Quantum Max Cut on a graph with 8 vertices and 13 edges

On 8 qubits, hᵢⱼ = (1 − SWAPᵢⱼ)/2 projects on a singlet. Bound the top eigenvalue λ of Σ hᵢⱼ over the 13 edges 1–2, 2–3, 2–5, 2–7, 3–4, 3–8, 4–5, 4–6, 4–8, 5–6, 6–7, 6–8, 7–8.

Bounds are rounded outwards (lower ones down, upper ones up). Percentages come from the printed bounds, and the share of λ that the matching achieves is rounded down.

Any state's score bounds λ from below. A maximum cut, {1,3,5,7,8} | {2,4,6}, misses 3–8, 4–6, 7–8, and scores 10/2 as a product state. Singlets on the matching 1–2, 3–4, 5–6, 7–8 leave 1/4 on the other edges, and score 4 + 9/4 = 6.25.

From above, a star of d edges has Σh ≤ (d+1)/2, so the positive parts of 2⟨h⟩ − 1 form a fractional matching. Its dual, yᵢ + yⱼ ≥ 1 with y = 1/2 on every vertex, gives λ ≤ (13 + 4)/2 = 8.5.

Squares of Hermitian operators are nonnegative, and expand by h² = h and {hᵢⱼ, hᵢₖ} = (hᵢⱼ + hᵢₖ − hⱼₖ)/2. Images are under the 6 symmetries generated by (4 8)(5 7) and (3 5)(6 8).
  (5 − 2(h₁₂ + h₂₃ + h₂₅ + h₂₇))² = 25 − 10(h₁₂ + h₂₃ + h₂₅ + h₂₇) − 2(h₁₃ + h₁₅ + h₁₇ + h₃₅ + h₃₇ + h₅₇), weight 3
  (3 − 2(h₃₄ + h₃₈ + h₄₈))² = 9 − 6(h₃₄ + h₃₈ + h₄₈), weight 5, 3 images
The weighted sum is ≥ 0, with constant 3×25 + 3×5×9 = 210. Dropping non-edges, each coefficient of −h should reach 30:
  1–2: 3×10 = 30
  2–3, 2–5, 2–7: 3×10 = 30
  3–4, 3–8, 4–5, 5–6, 6–7, 7–8: 5×6 = 30
  4–6, 4–8, 6–8: 5×6 = 30
So λ ≤ 210/30 = 7.

Diagonalization certifies 6.72474 ≤ λ ≤ 6.72475. Measured from the lower end, the stars are 26% off and these squares 4.1%. At level k of a hierarchy, a semidefinite program finds the best sum of squares of degree-k polynomials in Paulis or swaps:
  Pauli level 1 (9 moments): λ ≤ 9.1895, 37% off
  swap level 1 (53 moments): λ ≤ 6.8581, 2.0% off
  Pauli level 2 (53 moments): λ ≤ 6.8069, 1.2% off
  swap level 1 plus products of two edges (114 moments, 0.1 s): λ ≤ 6.72475, <0.001% off

Uncertified ⟨h⟩ at swap level 1 (in brackets, the top eigenstate), for one edge of each symmetry class: 0.67 (0.77) on 1–2, 0.57 (0.53) on 2–3, 0.56 (0.68) on 3–4, 0.37 (0.09) on 4–6. The relaxation puts 7.601 on the 21 pairs within {2…8}, where a total spin ≥ 1/2 allows (7 − 1)(7 + 3)/8 = 7.5. That constraint alone gives 6.8490, closing 7% of the gap.

Total spin 4 scores 0. For each lower total spin S, the top eigenvalue, and its bound from swap level 1 with ⟨hS²⟩ = S(S+1)⟨h⟩ imposed:
  S = 3, irrep [7,1], dimension 8 − 1 = 7: x/2 ≈ 2.928, where x³ − 10x² + 27x − 16 = 0; bound 2.936
  S = 2, irrep [6,2], dimension 28 − 8 = 20: x/2 ≈ 5.225, where x² − 16x + 58 = 0; bound 5.310
  S = 1, irrep [5,3], dimension 56 − 28 = 28: 6.556; bound 6.677
  S = 0, irrep [4,4], dimension 70 − 56 = 14: x/2 ≈ 6.725, where x² − 22x + 115 = 0; bound 6.753
Only S = 0 has a bound reaching λ.

By the printed squares alone, the matching achieves 6.25/7 ≥ 89.2% of λ.